Lowest level of a polyomino of 14 squares with attractive walls

· · A B C ·
· · D E F ·
G H I J K ·
L · · · M N

In the union of these 14 unit squares, a particle has the energy ∫|∇ψ|² + ∮αψ², so that ∂ψ/∂n + αψ = 0 on the boundary. Here α = −1 on every wall. Bound the lowest eigenvalue λ, in the continuum. Also bound s = ∫ψ² over the walls with α = −1, for the normalized ground state.

Bounds are rounded outwards (lower ones down, upper ones up). Gaps and the bounds on s come from the printed numbers.

A constant ψ gives λ ≤ (−1×22)/14 = −11/7. Along a straight run of squares, the energy per unit probability is at least the lowest level of an interval with the same length and end coefficients.

direction | runs | length | α at the ends | level ≥
along x | ABC, DEF | 3 | −1, −1 | −1.170
along x | GHIJK | 5 | −1, −1 | −1.026
along x | L | 1 | −1, −1 | −2.383
along x | MN | 2 | −1, −1 | −1.440
along y | ADI, BEJ | 3 | −1, −1 | −1.170
along y | CFKM | 4 | −1, −1 | −1.067
along y | GL | 2 | −1, −1 | −1.440
along y | H, N | 1 | −1, −1 | −2.383

No square's two runs are cheaper than L's, so slicing gives λ ≥ −3.823.

From above, try a piecewise bilinear ψ with these corner values:

 ·  ·  0  0  0  0  ·
 ·  ·  0  0  0  0  ·
 8  3  1  0  0  0  ·
 7  4  1  0  0  0  0
16 16  ·  ·  0  0  0

Summed over A to N, ∫|∇ψ|² = (0 + 0 + 0 + 4 + 0 + 0 + 100 + 40 + 6 + 0 + 0 + 684 + 0 + 0)/6 = 139 and ∫ψ² = (0 + 0 + 0 + 4 + 0 + 0 + 1138 + 202 + 12 + 0 + 0 + 4500 + 0 + 0)/36 = 488/3. The integral of ψ² is 1823/3 where α = −1. So λ ≤ −703/244 ≤ −2.881.

Hersch's method gives each shared edge its own number p, and adds p∫ψ² over that edge to the energy on one side and −p∫ψ² on the other, which changes nothing in total. Each square then separates into intervals with these Robin coefficients at their ends (α at walls), and λ is at least the lowest square's level. The table gives each interval's two coefficients and its ground state, with rounded constants and coordinates measured within the square, and adds up the exact levels, each rounded down.

square | x ends: ground state | y ends: ground state | level ≥
A | (−1, 1): exp(−x) | (−1, −1): cosh(1.54y − 0.77) | −1.000 − 2.383 = −3.383
B | (−1, 0.4): cosh(1.11(1−x) + 0.38) | (−0.8, −1): cosh(1.46y − 0.62) | −1.228 − 2.125 = −3.353
C | (−0.4, −1): cosh(1.31x − 0.31) | (−0.3, −1): cosh(1.28y − 0.24) | −1.726 − 1.646 = −3.372
D | (−1, 1.4): sinh(0.942(1−x) + 0.82) | (−1.5, 1): cosh(1.53(1−y) + 0.78) | −0.889 − 2.341 = −3.230
E | (−1.4, 0.8): cosh(1.45(1−x) + 0.62) | (−1, 0.8): cosh(1.03(1−y) + 1.0) | −2.090 − 1.067 = −3.157
F | (−0.8, −1): cosh(1.46x − 0.62) | (−0.9, 0.3): cosh(1.03(1−y) + 0.30) | −2.125 − 1.071 = −3.196
G | (−1, 1): exp(−x) | (−1, −1): cosh(1.54y − 0.77) | −1.000 − 2.383 = −3.383
H | (−1, 1.5): sinh(0.929(1−x) + 0.72) | (−1, −1): cosh(1.54y − 0.77) | −0.864 − 2.383 = −3.247
I | (−1.5, 1.5): exp(−1.5x) | (−1, 1.5): sinh(0.929(1−y) + 0.72) | −2.250 − 0.864 = −3.114
J | (−1.5, 0.9): cosh(1.54(1−x) + 0.67) | (−1, 1): exp(−y) | −2.362 − 1.000 = −3.362
K | (−0.9, −1): cosh(1.50x − 0.69) | (−1, 0.9): cosh(1.02(1−y) + 1.4) | −2.248 − 1.033 = −3.281
L | (−1, −1): cosh(1.54x − 0.77) | (−1, 1): exp(−y) | −2.383 − 1.000 = −3.383
M | (−1, −1): cosh(1.54x − 0.77) | (−1, 1): exp(−y) | −2.383 − 1.000 = −3.383
N | (1, −1): exp(x) | (−1, −1): cosh(1.54y − 0.77) | −1.000 − 2.383 = −3.383

Hence λ ≥ −3.383, set by A, G, L, M and N. Subdividing tightens this. Each row below uses the optimal p on its grid for the lower bound, and Rayleigh–Ritz with piecewise biquadratic functions for the upper one. Graded parts grow as 1:3:5:… from both ends.

parts per side | numbers p | functions | lower | upper | gap/(−upper) | time
1 | 17 | 79 | −3.379 | −3.330 | 1.5% | 8 ms
2 equal | 90 | 269 | −3.355 | −3.336 | 0.57% | 10 ms
4 graded | 404 | 985 | −3.3446 | −3.3394 | 0.16% | 50 ms
8 graded | 1704 | 3761 | −3.3413 | −3.3398 | 0.045% | 0.2 s
16 graded | 6992 | 14689 | −3.34031 | −3.33996 | 0.010% | 0.8 s

If α = −1 is changed to β, the old ground state shows that the new level is at most −3.33996 + (β + 1)s.

β | lower | upper | hence
−1.5 | −6.1297 | −6.1290 | s ≤ 5.58
−1.1 | −3.8364 | −3.8357 | s ≤ 4.97
−0.9 | −2.8746 | −2.8739 | s ≥ 4.65
−0.5 | −1.2929 | −1.2924 | s ≥ 4.09

The best biquadratic trial state has s = 4.81, with 38.9% along the bottom of L, 32.0% along the left of GL, 22.1% along the right of L, 5.8% along the top of GH and 1.2% along the other eight.